Is there a gap in a qubit chain with the move 0001 ↔ 0010?

Each site of an infinite chain has the states |0⟩, |1⟩, and H = Σhᵢ, where hᵢ acts on 4 consecutive sites as P₁ + 2P₂, with orthogonal projectors on
P₁: 3|0001⟩ − |0010⟩
P₂: |0011⟩
Bound Δ, the infimum of the positive spectrum over all finite defects and domain walls between zero-energy states.

All bounds are rounded outwards (lower ones down, upper ones up). The percentage width comes from the printed bounds.

The moves conserve the count N(1). Up to period 3, the repeating patterns on which no term acts are 0, 1, 01 and 011.

Upper bounds. H maps a finite defect in such patterns only to other shapes and positions of it, and any positive level among these is at least Δ (z is the Bloch phase per step, tried at ±1). A search of hundreds of defects for low levels gave these examples:
- …111 0001100 111… and …111 0010100 111… form a closed class, which stays in place. On it 10H = [[49,−3], [−3,21]]. Here the lowest level is (35 − √205)/10 ≤ 2.069.
- …000 1 000… only hops, in steps of 1. On it 10H = 10 − 3z − 3z⁻¹. At z = 1 this is 2/5.
- …111 000 111… and …111 0010 111… form a closed class, which stays in place. On it 10H = [[29,−3], [−3,1]]. Here the lowest level is (15 − √205)/10 ≤ 0.06822.
- …111 000011 000… reaches more than 1000 shapes. Keeping 3, 10, 40, 200, 1000 of them, always adding the narrowest neighbour (widths up to 6, 8, 12, 23, 48), and minimizing ⟨H²⟩/⟨H⟩, which ignores zero modes, gives Δ ≤ 0.886, 0.112, 0.005838, 0.00581724, 0.00581724.

On 5 sites, h₁+h₂ splits the strings on which it acts into connected classes:
00001 00010 00100: [[9,−3,0], [−3,10,−3], [0,−3,1]]/10, eigenvalues 0, 7/10, 13/10
00011 00101: [[29,−3], [−3,1]]/10, characteristic polynomial 5x² − 15x + 1, eigenvalues (15 − √205)/10, (15 + √205)/10
00110 (and 2 more with this spectrum): 2
10001 10010: [[9,−3], [−3,1]]/10, eigenvalues 0, 1

On 7 sites, h₁+h₂+h₃+h₄ has these lowest classes:
0000001 0000010 0000100 0001000 0010000: [[9,−3,0,0,0], [−3,10,−3,0,0], [0,−3,10,−3,0], [0,0,−3,10,−3], [0,0,0,−3,1]]/10, characteristic polynomial x(100x² − 170x + 61)(100x² − 230x + 121), eigenvalues 0, (17 − 3√5)/20, (23 − 3√5)/20, (17 + 3√5)/20, (23 + 3√5)/20
0000011 0000101 0000110 0001001 0001010 0010001 0010010: [[29,−3,0,0,0,0,0], [−3,10,0,−3,0,0,0], [0,0,29,0,−3,0,0], [0,−3,0,10,0,−3,0], [0,0,−3,0,10,0,−3], [0,0,0,−3,0,10,−3], [0,0,0,0,−3,−3,2]]/10, eigenvalues 0.00589, 0.592, 0.968, 1.10, …
0001100 0010100 (and 7 more with this spectrum): [[29,−3], [−3,1]]/10, characteristic polynomial 5x² − 15x + 1, eigenvalues (15 − √205)/10, (15 + √205)/10
1000001 1000010 1000100 1001000: [[9,−3,0,0], [−3,10,−3,0], [0,−3,10,−3], [0,0,−3,1]]/10, characteristic polynomial x(x − 1)(50x² − 100x + 41), eigenvalues 0, (10 − 3√2)/10, 1, (10 + 3√2)/10
1000011 1000101 1001001: [[29,−3,0], [−3,10,−3], [0,−3,1]]/10, characteristic polynomial 100x³ − 400x² + 311x − 2, eigenvalues 0.00648, 1.05, 2.95

Lower bounds. Let εₘ be the least nonzero level of m consecutive terms with open ends. Terms more than 3 apart commute, so their products are ≥ 0, and ‖h‖ ≤ 2. Squaring the block and adding its translates, as Knabe did, then gives Δ ≥ (mεₘ − 3² × 2)/(m − 3), which no length below makes positive. More flexibly, a semidefinite program makes Σᵢⱼhᵢhⱼ/(m − |i − j|) − γΣhᵢ/m + Y⊗1 − 1⊗Y ≥ 0 on the block, where Y acts on the excited states of m − 1 terms, within each class of strings that they connect. Over all translates Y cancels and only distant products are missing, so H² ≥ γH and Δ ≥ γ.
m | largest matrix | εₘ ≥ | in the class of | unknowns in Y | γ | seconds
4 | 7 | 0.00589 | 0000011 | 34 | fails (≈ −0.029) | 0.06
5 | 12 | 0.00582 | 00000011 | 108 | fails (≈ −0.012) | 0.1
6 | 18 | 0.00581 | 000000011 | 316 | 0.00546 | 1
7 | 30 | 0.00581 | 0000000011 | 863 | 0.00581722 | 3
8 | 55 | 0.00581 | 00000000011 | – | not run | 0.2
9 | 88 | 0.00581 | 000000000011 | – | not run | 0.3

What mattered at m = 7. Each version of that inequality is limited by a worst block state (uncertified), whose products at distance 0, 1, … add up to about the best γ, in units of its energy. With Y = 0 it has 5, 62, 32, 1, ≈0, ≈0, ≈0% of its energy on successive terms, whereas Y forces equal shares.
version | % of its energy in the leading parts of h | products by distance | γ
Y = 0 | P₁: 69, P₂: 31 | 1.315, −1.522, ≈0, −0.004, ≈0, ≈0, ≈0 | none
no products beyond distance 3 | P₁: 71, P₂: 29 | 1.2926, −1.2854, ≈0, −0.0013 | 0.00581722
full | P₁: 71, P₂: 29 | 1.2926, −1.2854, ≈0, −0.0013, ≈0, ≈0, ≈0 | 0.00581722

So 0.00581722 ≤ Δ ≤ 0.00581724, a width of under 0.001% of the upper bound.